Free energy of the spin-½ Kitaev–Heisenberg model on the martini lattice at T = 6

The infinite martini lattice has sites A, B, C and D in each cell (x,y). With a bare letter meaning cell 0, the bonds of type 1 are the translates of A–B and C–D; those of type 2 are the translates of A–C and B–D(−1,0); those of type 3 are the translates of A–D(0,−1) and B–C. Each site has Pauli matrices X, Y, Z, and H is the sum of 2 XᵢXⱼ − YᵢYⱼ − ZᵢZⱼ over bonds of type 1, −XᵢXⱼ + 2 YᵢYⱼ − ZᵢZⱼ over bonds of type 2 and −XᵢXⱼ − YᵢYⱼ + 2 ZᵢZⱼ over bonds of type 3. Bound f = −T ln tr e^(−H/T) per site.

Bounds are rounded outwards (lower ones down, upper ones up). Gaps and their scale Δ come from the printed numbers, and Δ is rounded up.

Cover the lattice with copies of a tile of N sites. The product of their Gibbs states gives Nf ≤ −T ln tr e^(−H_tile/T) + ⟨cut bonds⟩ (Gibbs–Bogoliubov). For a lower bound, put bonds related by H's symmetries in one class, and divide each coupling in the tile by the share of its class that the tiles keep. H is then the mean of that tiling's symmetric images, and as f is concave in H, Nf is at least the scaled tile's free energy.

The tile 1 = A, 2 = B, 3 = C, 4 = D has these levels.
even number of ↓: the characteristic polynomial has the factor E⁴ − 32E² + 148, and the levels are −1 − √51, −5.137, 1 − √19, −2.368, 2.368, 5.137, 1 + √19, −1 + √51
odd number of ↓: the characteristic polynomial has the factor E⁴ − 32E² + 148, and the levels are −1 − 3√3, −5.137, 1 − 3√3, −2.368, 2.368, −1 + 3√3, 5.137, 1 + 3√3
With them unrounded, the trace is e^(1.36) + e^(1.03) + 2e^(0.86) + e^(0.70) + e^(0.56) + … ≈ 21.951, and the cut bonds average zero, so f ≤ −4.6332. Scaling 3–4 by 3 makes the trace e^(2.68) + e^(2.16) + 2e^(1.85) + e^(0.69) + e^(0.37) + … ≈ 43.945, so f ≥ −5.6745.

These are the bounds from the most compact tiles found, with times that leave out that search.
N | bonds kept | f ≥ | f ≤ | time
4 | 4 of 6 | −5.6745 | −4.6332 | 0.02 s
8 | 9 of 12 | −5.2581 | −4.6941 | 0.05 s

Now order the sites by y, then x, then letter. Give each a shield, a few earlier sites, and let h be its bonds to earlier sites. By strong subadditivity, f is at least the mean over sites of ⟨h⟩ − T[S(site and shield) − S(shield)]. Each term alone is at least −T ln λmax(R), where R is e^(−h/T) traced over the site.
A has the earlier neighbour D(0,−1), and R = 2.190. Its shield then grows by D(−1,0), D(1,−1), D(2,−1), D(3,−1).
B has the earlier neighbours A, D(−1,0), and R has eigenvalues 2.050, 2.461 (×2), 2.585. Its shield then grows by D(1,−1), D(2,−1), D(3,−1).
C has the earlier neighbours B, A, and R has eigenvalues 2.050, 2.461 (×2), 2.585. Its shield then grows by D(1,−1), D(−1,0), D(2,−1).
D has the earlier neighbour C, and R = 2.190. Its shield then grows by D(1,−1), D(−1,0), D(2,−1), D(3,−1).
So −(3/2) ln(2.190 × 2.585 × 2.585 × 2.190) gives f ≥ −5.21. The Markov entropy decomposition instead minimizes that mean over density matrices that agree wherever their images under H's symmetries overlap, with shields grown to k sites. Its gap to the best tiling's f ≤ −4.6941 is given relative to Δ = 0.747, the most that the best lower bound lets f lie below −T ln 2.
k | unknown averages | f ≥ | gap/Δ | time
1 | 7 | −4.9410 | 33% | 0.1 s
2 | 12 | −4.9115 | 29% | 0.1 s
3 | 69 | −4.9111 | 29% | 0.2 s
4 | 336 | −4.9052 | 28% | 0.7 s
5 | 1683 | −4.9052 | 28% | 10 s

These are some uncertified averages in the density matrices that attain those bounds, with a dash where none of them holds the sites.
average | k = 1 | k = 2 | k = 5
⟨XX⟩ on A, B | −0.283 | −0.284 | −0.278
⟨YY⟩ on A, B | 0.160 | 0.143 | 0.140
⟨XX⟩ on C, D | −0.338 | −0.342 | −0.336
⟨YY⟩ on C, D | 0.233 | 0.215 | 0.211
⟨XX⟩ on A, D(−1,0) | −0.344 | −0.052 | −0.048
⟨XX⟩ on D(0,−1), D(−1,0) | – | −0.037 | −0.008
⟨XX⟩ on C, D(1,−1) | – | 0.094 | 0.002

For comparison, the high-temperature series −T ln 2 − (9/2)T⁻¹ − (3/2)T⁻² + 18T⁻³ is no bound. It is set beside the bounds on f here.
T | k = 3 ≥ | tiles ≤ | series
24 | −16.826 | −16.776 | −16.824
12 | −8.699 | −8.597 | −8.693
6 | −4.912 | −4.694 | −4.867
3 | −3.483 | −2.997 | −3.079
3/2 | −3.289 | −2.366 | 0.627